Quantum Max Cut on a graph with 10 vertices and 17 edges

On 10 qubits, hᵢⱼ = (1 − SWAPᵢⱼ)/2 projects on a singlet. Bound the top eigenvalue λ of Σ hᵢⱼ over the 17 edges 1–2, 2–3, 2–5, 2–7, 2–10, 3–4, 3–9, 4–5, 4–6, 4–9, 5–6, 6–7, 6–8, 7–8, 8–9, 8–10, 9–10.

Bounds are rounded outwards (lower ones down, upper ones up). Percentages come from the printed bounds, and the share of λ that the matching achieves is rounded down.

Any state's score bounds λ from below. A maximum cut, {1,3,5,6,7,9,10} | {2,4,8}, misses 3–9, 5–6, 6–7, 9–10, and scores 13/2 as a product state. Singlets on the matching 1–2, 3–4, 5–6, 7–8, 9–10 leave 1/4 on the other edges, and score 5 + 12/4 = 8.

From above, a star of d edges has Σh ≤ (d+1)/2, so the positive parts of 2⟨h⟩ − 1 form a fractional matching. Its dual, yᵢ + yⱼ ≥ 1 with y = 1 on {2,4,6,8,9} (0 elsewhere), gives λ ≤ (17 + 5)/2 = 11.

Squares of Hermitian operators are nonnegative, and expand by h² = h and {hᵢⱼ, hᵢₖ} = (hᵢⱼ + hᵢₖ − hⱼₖ)/2. Images are under the 8 symmetries generated by (4 9)(5 10)(6 8) and (3 5)(6 9)(7 10).
  (3 − (h₁,₂ + h₂,₃ + h₂,₅ + h₂,₇ + h₂,₁₀))² = 9 − 3(h₁,₂ + h₂,₃ + h₂,₅ + h₂,₇ + h₂,₁₀) − 0.5(h₁,₃ + h₁,₅ + h₁,₇ + h₁,₁₀ + h₃,₅ + h₃,₇ + h₃,₁₀ + h₅,₇ + h₅,₁₀ + h₇,₁₀), weight 2
  (3 − 2(h₃,₄ + h₃,₉ + h₄,₉))² = 9 − 6(h₃,₄ + h₃,₉ + h₄,₉), weight 1, 4 images
The weighted sum is ≥ 0, with constant 2×9 + 4×9 = 54. Dropping non-edges, each coefficient of −h should reach 6:
  1–2: 2×3 = 6
  2–3, 2–5, 2–7, 2–10: 2×3 = 6
  8 edges like 3–4: 6
  4–6, 4–9, 6–8, 8–9: 6
So λ ≤ 54/6 = 9.

Diagonalization certifies 8.6151 ≤ λ ≤ 8.6152. Measured from the lower end, the stars are 28% off and these squares 4.5%. At level k of a hierarchy, a semidefinite program finds the best sum of squares of degree-k polynomials in Paulis or swaps:
  Pauli level 1 (11 moments): λ ≤ 12.5001, 45% off
  swap level 1 (108 moments): λ ≤ 8.8770, 3.0% off
  Pauli level 2 (108 moments, 0.1 s): λ ≤ 8.7851, 2.0% off
  swap level 1 plus products of two edges (387 moments, 0.5 s): λ ≤ 8.6191, 0.046% off

Uncertified ⟨h⟩ at swap level 1 (in brackets, the top eigenstate), for one edge of each symmetry class: 0.61 (0.60) on 1–2, 0.57 (0.59) on 2–3, 0.50 (0.47) on 3–4, 0.49 (0.49) on 4–6.

Total spin 5 scores 0. For each lower total spin S, the top eigenvalue, and its bound from swap level 1 with ⟨hS²⟩ = S(S+1)⟨h⟩ imposed:
  S = 4, irrep [9,1], dimension 10 − 1 = 9: x/2 ≈ 3.313, where x³ − 11x² + 32x − 20 = 0; bound 3.345
  S = 3, irrep [8,2], dimension 45 − 10 = 35: 6.170; bound 6.275
  S = 2, irrep [7,3], dimension 120 − 45 = 75: 8.122; bound 8.207
  S = 1, irrep [6,4], dimension 210 − 120 = 90: 8.615; bound 8.849
  S = 0, irrep [5,5], dimension 252 − 210 = 42: 8.612; bound 8.683
Only S = 0 and 1 have bounds reaching λ.

By the printed squares alone, the matching achieves 8/9 ≥ 88.8% of λ.